Bounding an observable with 2-RDM conditions: 7 electrons in 6 orbitals of nitrogen difluoride with its F1–N–F3 angle at 105°

Nitrogen difluoride (F₂N, SMILES F[N]F, with its heavy atoms numbered from the left), with its F1–N–F3 angle set to 105°. It lies in the yz plane. Bond lengths in Å: F1–N, N–F3 1.33. We keep 7 electrons in 6 delocalized ROHF/6-31G* orbitals of the doublet, named by their main parts, and freeze the other 18. Filled in the mean field: 1 = σ(F1–N) + σ(N–F3), 2 = σ(F1–N) − σ(N–F3), 3 = p(F3). Half filled: 4 = px(N). Empty: 5 = σ*(F1–N) − σ*(N–F3), 6 = σ*(F1–N) + σ*(N–F3).

H = Σ h_pq E_pq + ½ Σ (pq|rs)(E_pq E_rs − δ_qr E_ps), where E_pq = a_p†a_q + b_p†b_q, and a and b annihilate up and down electrons. Our bounds are for this finite model, defined by these rounded integrals, with h_pq = h_qp, (pq|rs) = (qp|rs) = (rs|pq) and all others zero. Repulsion integrals under 8 were replaced by their mean field. All energies are in millihartree.
h11 = −4554, h22 = −4311, h33 = −3990, h44 = −3395, h55 = −3432, h66 = −3225, h12 = 385, h13 = 90, h15 = 102, h16 = 183, h23 = 30, h25 = 277, h26 = −34, h35 = 78, h36 = 60, h56 = 268
(11|11) = 692, (11|22) = 642, (11|33) = 514, (11|44) = 543, (11|55) = 660, (11|66) = 583, (22|22) = 644, (22|33) = 539, (22|44) = 518, (22|55) = 607, (22|66) = 590, (33|33) = 877, (33|44) = 382, (33|55) = 495, (33|66) = 450, (44|44) = 689, (44|55) = 582, (44|66) = 599, (55|55) = 677, (55|66) = 599, (66|66) = 654
(12|12) = 226, (13|13) = 37, (14|14) = 25, (15|15) = 154, (16|16) = 64, (23|23) = 47, (24|24) = 12, (25|25) = 100, (26|26) = 132, (35|35) = 27, (36|36) = 21, (45|45) = 42, (46|46) = 27, (56|56) = 94
(11|15) = −38, (11|23) = 33, (11|26) = 11, (11|36) = 8, (22|12) = −22, (22|13) = 13, (22|15) = 11, (22|25) = −12, (22|26) = 20, (22|35) = 8, (22|56) = −12, (33|12) = −187, (33|13) = −57, (33|15) = 81, (33|16) = −92, (33|23) = −58, (33|25) = −133, (33|26) = 98, (33|35) = −58, (33|36) = −55, (33|56) = −122, (44|15) = −124, (44|23) = 9, (44|26) = −112, (55|15) = −74, (55|23) = 25, (55|26) = −18, (66|13) = 16, (66|15) = −60, (66|26) = −78
(12|13) = 48, (12|16) = 73, (12|23) = 58, (12|25) = 110, (12|35) = 37, (12|36) = 32, (12|56) = 135, (13|16) = 22, (13|23) = −10, (13|25) = 28, (13|35) = 28, (13|56) = 30, (14|45) = −29, (15|26) = 115, (16|23) = 22, (16|25) = 77, (16|35) = 23, (16|36) = 21, (16|56) = 44, (23|25) = 35, (23|36) = 27, (23|56) = 36, (24|46) = −14, (25|35) = 30, (25|36) = 27, (25|56) = 68, (35|56) = 25, (36|56) = 22

We want two-sided bounds on A = E53, the one-electron density matrix element between p(F3) and orbital 5, in the lowest doublet. Which conditions matter for it? The variational 2-RDM (two-electron reduced density matrix) lower bound, or bootstrap, is a semidefinite program. Its unknowns are the one- and two-body moments (expectation values), and it minimizes ⟨H⟩ under conditions that the true state meets. The moments that it finds, the minimizer, need not be those of any state. They can be taken real, and averaged over spin rotations and the changes of orbitals' signs that leave H unchanged. For an open shell, averaging over rotations makes the program smaller but the bound weaker. We start with the sum rules ⟨N⟩ = 7, ⟨E_pq N⟩ = 7⟨E_pq⟩ and ⟨S²⟩ = ¾, and with ⟨O†O⟩ ≥ 0 for every O that removes two electrons (the P condition), adds two (Q) or moves one (G). To bound A, we minimize ⟨A⟩ or ⟨−A⟩ instead, with the ceiling ⟨H⟩ ≤ −17932.93, which is just above the energy of the trial state. At each step we try further conditions, going on to larger ones, up to a limit, if none gains much. We shortlist them by their results, and from that list keep the cheapest that narrows the range at least nine tenths as much as the best. Tables also give the gain in the energy bound.

For orbital 1, say, α1 = a1†a1, β1 = b1†b1, α1′ = 1 − α1, n1 = E11, m1 = 2 − n1, q1 = n1 − 1, S1 is its spin, and s1 and d1 project on single and double occupation. A configuration lists the number of electrons in each orbital. We compare with a trial state, here the lowest doublet eigenvector, at −17932.936. Its main configurations, with their weights rounded down, are 222100 97.5%, 112111 0.83%, 022120 0.39%, 202102 0.38%, 202120 0.23%, 122110 0.15%. Numbers are computed in floating point unless they are called proved. Proved bounds are rounded outwards. Unproved energies and gains can be off by 1 in their last digit, as we round them so that they add up. Working uses the printed numbers, an expectation value given without working uses the unrounded moments, and a 0 may be a small number rounded.

The trial state has ⟨A⟩ = 0.0062. Adding λA to H, made Hermitian, would change its energy by λ⟨A⟩ − ½χλ² to second order, with χ = 1.61 per hartree. So actual states with a small extra energy g can shift ⟨A⟩ by about √(2χg). P, Q and G bound the energy by −17938.108, which is g = 5.178 below the ceiling, and that suggests a range of ±0.1291. Diagonalizing H + λA for all λ shows that actual doublet states within that g shift it by −0.1290 and +0.1281 at most.

Step 1. The range is −0.1197 to 0.1382, a width of 0.2579. We always look at the end that is further from the trial state's value. Here that is the upper end, the minimizer of ⟨−A⟩. We show a few of the moments, rounded, in units of 10⁻⁴. We mostly pick ones that differ a lot from the trial state's, or that A or a test below depends on.
moment | meaning | trial state | minimizer
m3 | holes in p(F3) | 32 | 167
S3·S5 | spin correlation of p(F3) and orbital 5 | −3 | −84
S4·S6 | spin correlation of px(N) and orbital 6 | −1 | 47
E51 | an electron from orbital 1 to orbital 5 | −123 | −142
E53 | an electron from p(F3) to orbital 5 | 62 | 1382
E54² | a pair from px(N) to orbital 5 | 0 | −38
E31E51 | electrons from orbital 1 to p(F3) and from orbital 1 to orbital 5 | 4 | 102
Against the trial state, the minimizer changes the terms of H that move no electrons by +13.68. Among the others, it saves most on moving an electron from orbital 1 to orbital 5 (−3.98), then a pair from orbital 2 to orbital 6 (−2.75), then a pair from orbital 1 to orbital 5 (−2.39).

In the first two steps we search separately for broken equations ⟨[H, E_pq]⟩ = 0, and may reserve a numbered test for one of them, even if other kinds of test promise more. To find the other numbered tests, we scan thousands of simple inequalities at the minimizer, and pick a few that it breaks, favouring short ones with a large estimated gain.

(1) An eigenstate's energy doesn't change to first order when orbital 5 is rotated into p(F3), so ⟨[H, E35]⟩ = 0. We write out the commutator's largest terms, with the moments as plain numbers, and add the others last.
⟨[H, E35]⟩ = ⟨−688 E53 − 133 E52E53 − 92 E61E53 + 116 E62E53 − 42 E43E54 + 35 E52² − 41 E52E63 + …⟩ = −688(0.1382) − 133(−0.0496) − 92(−0.0579) + 116(0.0448) − 42(−0.0954) + 35(−0.0938) − 41(−0.0679) + (−4.87) ≈ −79.32, which is impossible.

(2) The spin of px(N) can couple to orbital 6 only while that holds one electron, and S4·S6 is −¾ in a singlet and ¼ in a triplet. So S4·S6 ≤ ¼ s6.
⟨¼ s6 − S4·S6⟩ = ¼(102) − 47 = −21.5, which is impossible. The trial state gives 28.

(3) An orbital that is empty or doubly occupied acts as a spin ½ (Anderson's pseudospin), which adding a pair flips. W = ¼[(n4 − 1)(n5 − 1) − (E45² + E54²)] is a product of the pseudospins of px(N) and orbital 5. It is ¼ or −¾ if neither is singly occupied, and otherwise 0. So W ≤ ¼(1 − s4).
⟨¼(1 − s4) − W⟩ = ⟨¼ + ¼ q4 − ¼ s4 − ¼ q4n5 + ½ E54²⟩ = 2500 + ¼(26) − ¼(9971) − ¼(64) + ½(−38) = −21.25, which is impossible. The trial state gives 0.

Erdahl's T1 condition is ⟨O†O + OO†⟩ ≥ 0 for any sum O of products of three annihilators. The three-body terms cancel. T2 is like T1, but for products of a creator followed by two annihilators. Braces limit O to some orbitals. Three sets in braces give the orbitals for each of O's three factors. Doublet or quartet limits O to that spin. We can ask that a few orbitals have a positive reduced density matrix, with only the electron numbers and spins that the other orbitals can complete. Its higher moments are new unknowns, shared with any other condition on those orbitals. The Brillouin conditions are ⟨[H, E_pq]⟩ = 0, which holds in any eigenstate.
A condition's cost is its number of Lagrange multipliers: one for an equation or inequality, and r(r + 1)/2 for each spin block with r rows, which makes 2034 for P, Q and G.
To search for good orbitals for a type of condition, we estimate the gains of many choices for the end that we look at, solve with up to three of the most promising, and list the best for that end. Other candidates may just take the orbitals of a numbered test. In all we solve with 18 conditions, and list 10.
condition | cost | energy gain | least ⟨A⟩ | greatest ⟨A⟩ | width
(1) alone | 1 | 0.000 | −0.0390 | 0.0575 | 0.0965
(2) alone | 1 | 0.086 | −0.1187 | 0.1373 | 0.2560
Brillouin conditions | 15 | 0.000 | −0.0186 | 0.0372 | 0.0558
density matrix of {4,5} | 15 | 0.092 | −0.1187 | 0.1368 | 0.2555
(2) for every choice of orbitals | 30 | 0.088 | −0.1187 | 0.1372 | 0.2559
(3) for every choice of orbitals | 30 | 0.092 | −0.1187 | 0.1368 | 0.2555
T1 on {2,4,6} | 37 | 0.134 | −0.1182 | 0.1362 | 0.2544
quartet T1 on {1,2,3,5,6} | 55 | 0.295 | −0.1173 | 0.1327 | 0.2500
T2 on {4}†{1,5}{1,2,5,6} | 93 | 1.871 | −0.1021 | 0.1204 | 0.2225
density matrix of {1,4,5} | 104 | 0.545 | −0.1149 | 0.1332 | 0.2481
The Brillouin conditions close 0% of the energy gap, but 78% of the range. We keep the Brillouin conditions.

Step 2. We look at the upper end, the minimizer of ⟨−A⟩.
moment | meaning | trial state | minimizer
m3 | holes in p(F3) | 32 | 161
m1n5 | holes in orbital 1 times electrons in orbital 5 | 268 | 390
S2·S4 | spin correlation of orbital 2 and px(N) | −8 | 42
E51 | an electron from orbital 1 to orbital 5 | −123 | −158
E53 | an electron from p(F3) to orbital 5 | 62 | 372

(4) While px(N) holds one electron, the other orbitals have spin 0 or 1, to make ½ in all. Then S4·S = ½(S² + S4² − (S − S4)²) is ¾ or −¼. So S4·S ≤ ¾ s4.
⟨S4·S⟩ = ⟨¾ s4 + S1·S4 + S2·S4 + S3·S4 + S4·S5 + S4·S6⟩ = ¾(9919) + (−40) + 42 + (−24) + (−11) + 45 ≈ 7451
⟨¾ s4 − S4·S⟩ = ¾(9919) − 7451 = −11.75, which is impossible. The trial state gives 22.2.

(5) This tests the amplitude for moving an electron from orbital 2 to p(F3) with the T1 operators u = a1a2a5, v = a1a3a5 and w = a1a2a6, writing (u,v) for ⟨u†v + vu†⟩.
(u,u) = ⟨α1α2α5 + α1′α2′α5′⟩ = ⟨α5 + α1′α2′ − α1′α5 − α2′α5⟩ = 166 + 9 − 100 − 75 = 0
(v,v) = ⟨α1α3α5 + α1′α3′α5′⟩ = ⟨α5 + α1′α3′ − α1′α5 − α3′α5⟩ = 166 + 34 − 100 − 57 = 43
(w,w) = ⟨α1α2α6 + α1′α2′α6′⟩ = ⟨α6 + α1′α2′ − α1′α6 − α2′α6⟩ = 135 + 9 − 37 − 92 = 15
(u,v) = ⟨−a3†a2α1′ + a3†a2α5⟩ = −0 + (−30) = −30
(u,w) = ⟨a6†a5 − a6†a5α1′ − a6†a5α2′⟩ = −8 − (−6) − (−8) = 6
(v,w) = ⟨a2†a6†a5a3⟩ = −28
For O = 4u + 3v + 2w, (O,O) = 16(0) + 9(43) + 4(15) + 24(−30) + 16(6) + 12(−28) = −513, which is impossible. The trial state gives 200.

T2′ extends T2 by letting each of its two squares add its own single annihilators, on any of the same orbitals, to O. Three-positivity is ⟨O†O⟩ ≥ 0 for every O with terms of degree one and three, with the three-body moments as new unknowns.
We solve with 26 conditions, and list 10. From a long list like this one we also drop some at random, but never the best of all for that end.
condition | cost | energy gain | least ⟨A⟩ | greatest ⟨A⟩ | width
(4) alone | 1 | 0.001 | −0.0186 | 0.0371 | 0.0557
(4) for every choice of orbitals | 6 | 0.001 | −0.0186 | 0.0371 | 0.0557
(5) with any coefficients | 6 | 0.017 | −0.0186 | 0.0367 | 0.0553
T2 on {1,3,5}†{4}{1,5,6} | 216 | 0.491 | −0.0172 | 0.0347 | 0.0519
density matrices of {1,4,5}, {3,5,6} and {4,5,6} | 312 | 0.775 | −0.0161 | 0.0339 | 0.0500
quartet T2 on {1,2,3,5,6}†{1,5,6}{2,5,6} | 465 | 1.061 | −0.0143 | 0.0334 | 0.0477
T2′ on {1,4,5} | 606 | 0.498 | −0.0171 | 0.0357 | 0.0528
T1 on {1,2,3,5,6} | 875 | 1.660 | −0.0129 | 0.0301 | 0.0430
T2 on {1,3,5,6}†{4}{1,2,3,5,6} | 1030 | 1.731 | −0.0128 | 0.0298 | 0.0426
three-positivity on {1,4,5} | 1094 | 0.509 | −0.0171 | 0.0352 | 0.0523
We keep T1 on {1,2,3,5,6}.

Step 3. We look at the upper end, the minimizer of ⟨−A⟩.
moment | meaning | trial state | minimizer
d5 | orbital 5 doubly occupied | 74 | 128
S3·S4 | spin correlation of p(F3) and px(N) | 0 | −82
E51 | an electron from orbital 1 to orbital 5 | −123 | −150
E53 | an electron from p(F3) to orbital 5 | 62 | 301
E41E54 | electrons from orbital 1 to px(N) and from px(N) to orbital 5 | 574 | 1092

(6) X = β4 + α5 + α6 − β5 − β6 takes integer values, so X(X − 1) ≥ 0.
⟨½X(X − 1)⟩ = ⟨β5 + β6 + β4α5 − β4β5 + β4α6 − β4β6 − α5β5 + α5α6 − β5α6 − α5β6 + β5β6 − α6β6⟩ = 175 + 127 + 72 − 95 + 41 − 71 − 128 + 28 − 62 − 62 + 28 − 63 = −10, which is impossible. The trial state gives 33.

(7) This tests the amplitude for moving two electrons from orbitals 2 and 5 to orbitals 1 and 6 with the T1 operators u = a1b4a6, v = a2b4a5 and w = a4b5a6.
(u,u) = ⟨α1β4α6 + α1′β4′α6′⟩ = ⟨α1′ − α1′β4 − α1′α6 + β4α6⟩ = 108 − 55 − 29 + 41 = 65
(v,v) = ⟨α2β4α5 + α2′β4′α5′⟩ = ⟨α2′ − α2′β4 − α2′α5 + β4α5⟩ = 131 − 81 − 69 + 72 = 53
(w,w) = ⟨α4β5α6 + α4′β5′α6′⟩ = ⟨1 − α4 − β5 − α6 + α4β5 + α4α6 + β5α6⟩ = 10000 − 5000 − 175 − 127 + 72 + 71 + 62 = 4903
(u,v) = ⟨a1†a6†a5a2⟩ = −68
(u,w) = ⟨a4†b5†b4a1⟩ = 339
(v,w) = 0
For O = 14u + 13v − w, (O,O) = 196(65) + 169(53) + 4903 + 364(−68) − 28(339) − 26(0) = −7644, which is impossible. The trial state gives 4984.

The stability condition is ⟨[O†, [H, O]]⟩ ≥ 0 for every combination O of the E_pq, which keeps N and S and so can't lower the energy.
We solve with 15 conditions, and list 8.
condition | cost | energy gain | least ⟨A⟩ | greatest ⟨A⟩ | width
(7) alone | 1 | 0.406 | −0.0112 | 0.0292 | 0.0404
(7) with any coefficients | 6 | 0.499 | −0.0109 | 0.0291 | 0.0400
T1 on {1,4,5} | 37 | 0.203 | −0.0123 | 0.0293 | 0.0416
quartet T2 on {3,5,6} | 45 | 0.002 | −0.0129 | 0.0300 | 0.0429
(6) for every choice of orbitals | 60 | 0.126 | −0.0125 | 0.0301 | 0.0426
T2 on {5,6}†{4}{1,5,6} | 99 | 0.453 | −0.0111 | 0.0286 | 0.0397
T1 on {4,6}{1,2,5}{1,4,5} | 370 | 1.697 | −0.0069 | 0.0247 | 0.0316
stability condition | 666 | 0.000 | −0.0129 | 0.0301 | 0.0430
We keep T1 on {4,6}{1,2,5}{1,4,5}.

Step 4. We look at the upper end, the minimizer of ⟨−A⟩. The unit is now 10⁻⁵.
moment | meaning | trial state | minimizer
m3 | holes in p(F3) | 322 | 1036
S3·S4 | spin correlation of p(F3) and px(N) | −1 | 176
E51 | an electron from orbital 1 to orbital 5 | −1227 | −1444
E53 | an electron from p(F3) to orbital 5 | 622 | 2472
E14E54 | electrons from px(N) to orbital 1 and from px(N) to orbital 5 | 0 | 192

(8) This tests the amplitude for moving two electrons from px(N) to orbitals 1 and 5 with the T1 operators u = a4b4a6, v = b1a5a6 and w = a3a5b5.
(u,u) = ⟨α4β4α6 + α4′β4′α6′⟩ = ⟨1 − α4 − β4 − α6 + α4β4 + α4α6 + β4α6⟩ = 100000 − 49977 − 49977 − 1189 + 56 + 548 + 545 = 6
(v,v) = ⟨β1α5α6 + β1′α5′α6′⟩ = ⟨β1′ − β1′α5 − β1′α6 + α5α6⟩ = 995 − 714 − 314 + 213 = 180
(w,w) = ⟨α3α5β5 + α3′α5′β5′⟩ = ⟨α3′ − α3′α5 − α3′β5 + α5β5⟩ = 518 − 345 − 298 + 1090 = 965
(u,v) = ⟨−a5†b1†b4a4⟩ = −96
(u,w) = 0
(v,w) = ⟨−a6†b1†b5a3⟩ = 164
For O = 9u + 5v − w, (O,O) = 81(6) + 25(180) + 965 + 90(−96) − 18(0) − 10(164) = −4329, which is impossible. The trial state gives 2318.

A triangle inequality says that the probabilities of an occupation pattern on three spin orbitals and of its opposite have a nonnegative sum.
We solve with 19 conditions, and list 10.
condition | cost | energy gain | least ⟨A⟩ | greatest ⟨A⟩ | width
(8) with any coefficients | 6 | 0.016 | −0.0067 | 0.0247 | 0.0314
T2′ on {1,4,5}†{4,5}{4,5} | 177 | 0.009 | −0.0069 | 0.0246 | 0.0315
T2 on {1,4,5} | 423 | 0.010 | −0.0068 | 0.0246 | 0.0314
all triangle inequalities | 440 | 0.002 | −0.0068 | 0.0247 | 0.0315
density matrix of {1,3,5,6} | 846 | 0.270 | −0.0055 | 0.0230 | 0.0285
quartet T2 on {1,2,3,4,5}†{1,4,5,6}{2,4,5,6} | 1275 | 0.217 | −0.0064 | 0.0231 | 0.0295
density matrices of {1,3,5,6} and {3,4,5,6} | 1692 | 0.338 | −0.0052 | 0.0223 | 0.0275
all of T1 | 2695 | 0.186 | −0.0057 | 0.0235 | 0.0292
quartet T2 | 4095 | 0.544 | −0.0053 | 0.0205 | 0.0258
T2′ on {1,2,3,5,6}†{4,5,6}{1,2,3,4} | 9668 | 0.824 | −0.0038 | 0.0192 | 0.0230
We keep T2′ on {1,2,3,5,6}†{4,5,6}{1,2,3,4}.

Step 5. We look at the upper end, the minimizer of ⟨−A⟩. The unit is now 10⁻⁴.
moment | meaning | trial state | minimizer
m3 | holes in p(F3) | 32 | 81
m3n5 | holes in p(F3) times electrons in orbital 5 | 38 | 101
E51 | an electron from orbital 1 to orbital 5 | −123 | −138
E53 | an electron from p(F3) to orbital 5 | 62 | 192
E52E63 | electrons from orbital 2 to orbital 5 and from p(F3) to orbital 6 | −584 | −834

We solve with 20 conditions, and list 10.
condition | cost | energy gain | least ⟨A⟩ | greatest ⟨A⟩ | width
T1 on {1,2,3,4} | 220 | 0.000 | −0.0038 | 0.0192 | 0.0230
T2 on {1,2,3} | 423 | 0.000 | −0.0038 | 0.0192 | 0.0230
T1 on {1,2,3,4,6} | 875 | 0.000 | −0.0038 | 0.0192 | 0.0230
density matrices of {1,2,3,5} and {2,3,5,6} | 1692 | 0.277 | −0.0025 | 0.0167 | 0.0192
T2 on {1,2,5,6} | 2380 | 0.027 | −0.0036 | 0.0191 | 0.0227
T2 on {1,2,5}†{1,2,3}{1,2,3,5,6} | 2394 | 0.034 | −0.0038 | 0.0190 | 0.0228
all of T1 | 2695 | 0.014 | −0.0037 | 0.0190 | 0.0227
quartet T2 | 4095 | 0.047 | −0.0036 | 0.0185 | 0.0221
three-positivity on {2,3,5,6} | 5732 | 0.056 | −0.0036 | 0.0187 | 0.0223
T2 on {1,2,3,5,6}†{1,3,5,6}{1,2,3,5,6} | 8535 | 0.436 | −0.0016 | 0.0153 | 0.0169
We keep T2 on {1,2,3,5,6}†{1,3,5,6}{1,2,3,5,6}.

For comparison, we add whole conditions to P, Q and G in place of ours.
condition | cost | energy gap | width | width with the Brillouin conditions too
all of T1 | 2695 | 1.629 | 0.1446 | 0.0292
all of T2′ | 30201 | 0.051 | 0.0271 | 0.0053

For the member of the multiplet with Sz = S, which S₊ annihilates, instead of the average over rotations, P, Q and G alone would cost 5772 and leave an energy gap of 1.709.

For the conditions that we kept, the Lagrange multipliers write A and −A as constants plus terms with nonnegative expectation values (sum-of-squares certificates, too long to print). Rounding them and the trial state, checking in exact arithmetic and rounding the result outwards proves −0.0017 ≤ ⟨A⟩ ≤ 0.0154.